Temple's inequality for hard-core bosons on a graph of five sites and eight bonds

The bonds ⟨ij⟩ are 1–2, 1–3, 2–3, 2–4, 2–5, 3–4, 3–5, 4–5. N bosons, at most one to a site, have H = Σ [V nᵢnⱼ − t(bᵢ†bⱼ + bⱼ†bᵢ)]. Enclose the lowest eigenvalue E₀ for
  (a) N = 2; t = 1; V = 3
  (b) N = 2; t = 2; V = 1
  (c) N = 2; t = 1; V = −2

Bounds on energies and overlaps are rounded outwards (lower ones down, upper ones up). Percentages come from the rounded numbers as printed.

(a) No off-diagonal element is positive, so by Perron–Frobenius some ground state is nonnegative and has every symmetry. Up to the site permutations (2 3) and (4 5), the amplitudes (with their weights) are ψ₁ on 11000 (2), ψ₂ on 10010 (2), ψ₃ on 01100 (1), ψ₄ on 01010 (4), ψ₅ on 00011 (1). The weight w counts the configurations that share an amplitude. H is symmetric for the squared norm Σ wψ², and ⟨H⟩ = Σ wψ(Hψ)/Σ wψ². On the amplitudes, H acts as
  (Hψ)₁ = 2ψ₁ − 2ψ₂ − ψ₃
  (Hψ)₂ = −2ψ₁ − ψ₂ − 2ψ₄
  (Hψ)₃ = −2ψ₁ + 3ψ₃ − 4ψ₄
  (Hψ)₄ = −ψ₂ − ψ₃ + ψ₄ − ψ₅
  (Hψ)₅ = −4ψ₄ + 3ψ₅

Delete row and column 2. What is left maps (2, 5, 4, 4) to (−1, −5, −5, −4), so none of its levels is below the smallest entry-by-entry ratio of the second vector to the first (Barta). By interlacing, the second level of these equations is at least β = −5/4. Then ⟨(H − E₀)(H − β)⟩ ≥ 0 gives E₀ ≥ ⟨H⟩ − σ²/(β − ⟨H⟩), for a state of variance σ² with ⟨H⟩ < β (Temple), while E₀ ≤ ⟨H⟩.

ψ = (2, 4, 2, 2, 1) has Hψ = (−6, −12, −6, −5, −5), and
  ⟨ψ|ψ⟩ = 8 + 32 + 4 + 16 + 1 = 61
  ⟨ψ|Hψ⟩ = −24 − 96 − 12 − 40 − 5 = −177
  ⟨Hψ|Hψ⟩ = 72 + 288 + 36 + 100 + 25 = 521
So ⟨H⟩ = −177/61 ≤ −2.9016 and σ² = 521/61 − (177/61)² ≈ 0.1215. In terms of the three sums, Temple's bound is (β⟨ψ|Hψ⟩ − ⟨Hψ|Hψ⟩)/(β⟨ψ|ψ⟩ − ⟨ψ|Hψ⟩), so E₀ ≥ [−(5/4)·(−177) − 521]/[−(5/4)·61 + 177] = −1199/403 ≥ −2.9752.

ψ = (8, 16, 7, 7, 5) has Hψ = (−23, −46, −23, −21, −13), and
  ⟨ψ|ψ⟩ = 128 + 512 + 49 + 196 + 25 = 910
  ⟨ψ|Hψ⟩ = −368 − 1472 − 161 − 588 − 65 = −2654
  ⟨Hψ|Hψ⟩ = 1058 + 4232 + 529 + 1764 + 169 = 7752
So ⟨H⟩ = −2654/910 = −1327/455 ≤ −2.9164 and σ² = 7752/910 − (2654/910)² ≈ 0.0128. Then E₀ ≥ [−(5/4)·(−2654) − 7752]/[−(5/4)·910 + 2654] = −8869/3033 ≥ −2.9242. This state's squared overlap with the ground state is at least (β − ⟨H⟩)/(β − E₀) (Eckart), and so by the lower bound at least 0.995.

Hence −2.9242 ≤ E₀ ≤ −2.9164, a gap of 0.27% of the trial energy's depth below the best unsymmetrized configuration (at 0). Numerically (uncertified) E₀ ≈ −2.91913, so the lower bound has 65% of the slack.

(b) Now
  (Hψ)₁ = −ψ₁ − 4ψ₂ − 2ψ₃
  (Hψ)₂ = −4ψ₁ − 2ψ₂ − 4ψ₄
  (Hψ)₃ = −4ψ₁ + ψ₃ − 8ψ₄
  (Hψ)₄ = −2ψ₂ − 2ψ₃ − 3ψ₄ − 2ψ₅
  (Hψ)₅ = −8ψ₄ + ψ₅

Delete row and column 4. What is left maps (5, 5, 3, 1) to (−31, −30, −17, 1), so β = −31/5.

ψ = (3, 4, 4, 4, 3) has Hψ = (−27, −36, −40, −34, −29), and
  ⟨ψ|ψ⟩ = 18 + 32 + 16 + 64 + 9 = 139
  ⟨ψ|Hψ⟩ = −162 − 288 − 160 − 544 − 87 = −1241
  ⟨Hψ|Hψ⟩ = 1458 + 2592 + 1600 + 4624 + 841 = 11115
So ⟨H⟩ = −1241/139 ≤ −8.9280 and σ² = 11115/139 − (1241/139)² ≈ 0.2538. Then E₀ ≥ [−(31/5)·(−1241) − 11115]/[−(31/5)·139 + 1241] = −2138/237 ≥ −9.0211.

ψ = (7, 9, 10, 9, 7) has Hψ = (−63, −82, −90, −79, −65), and
  ⟨ψ|ψ⟩ = 98 + 162 + 100 + 324 + 49 = 733
  ⟨ψ|Hψ⟩ = −882 − 1476 − 900 − 2844 − 455 = −6557
  ⟨Hψ|Hψ⟩ = 7938 + 13448 + 8100 + 24964 + 4225 = 58675
So ⟨H⟩ = −6557/733 ≤ −8.9454 and σ² = 58675/733 − (6557/733)² ≈ 0.0270. Then E₀ ≥ [−(31/5)·(−6557) − 58675]/[−(31/5)·733 + 6557] = −5006/559 ≥ −8.9553. This state's squared overlap with the ground state is at least 0.996.

Hence −8.9553 ≤ E₀ ≤ −8.9454, a gap of 0.11% of the trial energy's depth below the best unsymmetrized configuration (at 0). Numerically E₀ ≈ −8.94805, so the lower bound has 73% of the slack.

(c) Now
  (Hψ)₁ = −3ψ₁ − 2ψ₂ − ψ₃
  (Hψ)₂ = −2ψ₁ − ψ₂ − 2ψ₄
  (Hψ)₃ = −2ψ₁ − 2ψ₃ − 4ψ₄
  (Hψ)₄ = −ψ₂ − ψ₃ − 4ψ₄ − ψ₅
  (Hψ)₅ = −4ψ₄ − 2ψ₅

Delete row and column 4. What is left maps (2, 1, 2, 1) to (−10, −5, −8, −2), so β = −5.

ψ = (1, 1, 2, 2, 2) has Hψ = (−7, −7, −14, −13, −12), and
  ⟨ψ|ψ⟩ = 2 + 2 + 4 + 16 + 4 = 28
  ⟨ψ|Hψ⟩ = −14 − 14 − 28 − 104 − 24 = −184
  ⟨Hψ|Hψ⟩ = 98 + 98 + 196 + 676 + 144 = 1212
So ⟨H⟩ = −184/28 = −46/7 ≤ −6.5714 and σ² = 1212/28 − (184/28)² ≈ 0.1020. Then E₀ ≥ [−5·(−184) − 1212]/[−5·28 + 184] = −73/11 ≥ −6.6364.

ψ = (9, 8, 16, 14, 12) has Hψ = (−59, −54, −106, −92, −80), and
  ⟨ψ|ψ⟩ = 162 + 128 + 256 + 784 + 144 = 1474
  ⟨ψ|Hψ⟩ = −1062 − 864 − 1696 − 5152 − 960 = −9734
  ⟨Hψ|Hψ⟩ = 6962 + 5832 + 11236 + 33856 + 6400 = 64286
So ⟨H⟩ = −9734/1474 = −4867/737 ≤ −6.6037 and σ² = 64286/1474 − (9734/1474)² ≈ 0.0031. Then E₀ ≥ [−5·(−9734) − 64286]/[−5·1474 + 9734] = −3904/591 ≥ −6.6058. This state's squared overlap with the ground state is at least 0.998.

Hence −6.6058 ≤ E₀ ≤ −6.6037, a gap of 0.046% of the trial energy's depth below the best unsymmetrized configuration (at −2). Numerically E₀ ≈ −6.60423, so the lower bound has 75% of the slack.